Local-energy lower bounds in the M = 0⁺ sector of charges −3, −2, +3 with masses 1, 1, 12 in a plane

Particles 1, 2 and 3 have charges −3, −2, +3 and masses 1, 1, 12, and move in a continuous plane, with 1/r potentials. With ħ = 1,
H = p₁²/2 + p₂²/2 + p₃²/24 − 9/r₁ − 6/r₂ + 6/r₁₂,
where r₁ and r₂ are measured from particle 3 and p₃ = −p₁ − p₂.
The M = 0⁺ sector has angular momentum 0 and even parity under reflection. Its continuum starts at E∞ = −149.53846153…, the 1s energy of the pair (1, 3), whose reduced mass is about 0.9231. Bound the bottom E₁ of its spectrum from below without knowing any higher level, with gaps relative to |E∞|.

Bounds and the final range are rounded outwards (lower ends down, upper ends up). Gaps come from the printed numbers.

Barta's inequality. Take φ = exp(−S), which needn't be normalizable. Writing ψ = φf gives ⟨H⟩ = ∫ |φ|² Σᵢ|∇ᵢf|²/(2mᵢ) + ⟨Hφ/φ⟩, so E₁ is at least the infimum of the local energy Hφ/φ = V + Σᵢ(ΔᵢS − |∇ᵢS|²)/(2mᵢ). The poles of the potential V cancel if S's slope in each distance is exactly that pair's reduced mass times its attraction, divided by ½ (in a plane), here (12/13) × 9/0.5, (12/13) × 6/0.5 and −0.5 × 6/0.5. That gives S₀ = (216/13)r₁ + (144/13)r₂ − 6r₁₂ and, with θᵢ the angle at particle i,
Hφ/φ = −252 + (1296/13) cos θ₁ + (864/13) cos θ₂ − (2592/169) cos θ₃.
This is least on a straight line, since a stationary triangle would need all three cosines' coefficients to share a strict sign. With particle 1, 2 or 3 in the middle it is −50796/169, −39564/169 or −11916/169, so E₁ ≥ −50796/169. Dropping the repulsion and p₃² gives −234, which is better. From above, 126 Hylleraas terms give E₁ ≤ −149.89.

Cubic corrections. Take S = S₀ + P/(ℓ² + r₁² + r₂²) with ℓ = 0.1, where the cubic P leaves those slopes unchanged wherever two particles meet. Hφ/φ is concave in P, so the best P solves a convex problem. Its terms were dropped one at a time, always the one least missed on a sample of triangles. The table admits them in the reverse order, and gives the best bound so far:
term added | E₁ ≥ | gap/|E∞|
r₂(r₁² − r₁₂²) | −50796/169 | 1.0
r₁₂² | −256 | 0.71
r₁³ | −217.6 | 0.45
r₂³ | −209.5 | 0.40
r₁(r₂² − r₁₂²) | −208.1 | 0.39
r₁₂³ | −207.7 | 0.39
[r₁r₂(r₁ + r₂ − r₁₂) + r₁₂(r₁² + r₂²)/2] | −195.5 | 0.31
r₁² | −193.4 | 0.29
r₂² | −190.5 | 0.27
r₁₂(r₁² − r₂²) | −190.5 | 0.27
With all the terms, ℓ = 0.03 gives −204.3, ℓ = 0.06 gives −194.5 and ℓ = 0.3 gives −203.3.

Certificates. Clearing denominators turns Hφ/φ − E into a polynomial of degree 11, and its Bernstein coefficients are checked to be nonnegative on boxes of size and shape that cover all triangles, however large. With P's coefficients rounded, which can cost a little,
P = 0.27r₁₂² − 3.8r₂(r₁² − r₁₂²) proves E₁ ≥ −256;
P = 0.27r₁₂² − 2.8r₁³ − 2.7r₂(r₁² − r₁₂²) proves E₁ ≥ −217.7;
P = 0.186r₁² + 0.247r₁₂² − 7.11r₁³ − 4.08r₂³ − 2.57r₁₂³ − 3.75r₁(r₂² − r₁₂²) − 5.15r₂(r₁² − r₁₂²) + 5.43[r₁r₂(r₁ + r₂ − r₁₂) + r₁₂(r₁² + r₂²)/2] proves E₁ ≥ −193.5. On a few triangles, the local energy of S₀ compares as follows with that for the last P, whose three parts use the unrounded slopes:
r₁, r₂, r₁₂ | Hφ/φ for S₀ | S's three slopes | V | terms linear in S | quadratic term | Hφ/φ
0.03, 0.06, 0.03 | −301 | 16.5, 9.19, −3.54 | −200 | 289 | −244 | −155
0.03, 0.06, 0.06 | −173 | 16.4, 9.69, −2.21 | −300 | 337 | −178 | −141
0.03, 0.06, 0.09 | −71 | 16.8, 10.6, −1.84 | −333.3 | 359.6 | −151.4 | −125.1
0.03, 0.15, 0.12 | −301 | 16.6, 6.80, −0.0194 | −290 | 328 | −185 | −147
0.06, 0.03, 0.03 | −234 | 13.8, 10.9, −3.72 | −150 | 200 | −182 | −132
0.06, 0.09, 0.12 | −121 | 14.8, 9.27, −0.657 | −166.7 | 132.4 | −151.2 | −185.5
0.09, 0.12, 0.15 | −139 | 13.3, 8.78, −0.163 | −110.0 | 70.7 | −135.4 | −174.7
0.15, 0.06, 0.12 | −191 | 9.47, 11.8, −1.03 | −110.0 | 124.5 | −125.4 | −110.9

What holds the cubic bound down at ℓ = 0.1. The dual optimum (uncertified) is a distribution over the triangles where Hφ/φ is least. Each row merges nearby triangles and shows the heaviest:
weight | r₁, r₂, r₁₂
47% | 0.065, 0.114, 0.161
16% | 0.0340, 0.0340, ≈ 0 (flat)
14% | infinitely large, as ≈ 0 : 1.00 : 1.00 (flat)
13% | infinitely large, as 1.00 : 1.00 : ≈ 0 (flat)
6% | ≈ 0, 0.105, 0.105 (flat)
4% | 0.0746, ≈ 0, 0.0746 (flat)
< 1% | all others

Higher degrees. Take S = S₀ + P/(ℓ² + r₁² + r₂²)ⁿ, with P of degree 2n + 1 and ℓ from a coarse scan:
n | coefficients | ℓ | E₁ ≥ | gap/|E∞| | seconds
1 | 10 | 0.1 | −190.5 | 0.27 | 1
2 | 40 | 0.1 | −155.65 | 0.039 | 7
3 | 98 | 0.1 | −151.07 | 0.0079 | 40
So −151.07 ≤ E₁ ≤ −149.89. The binding energy lies between 0.35 and 1.54.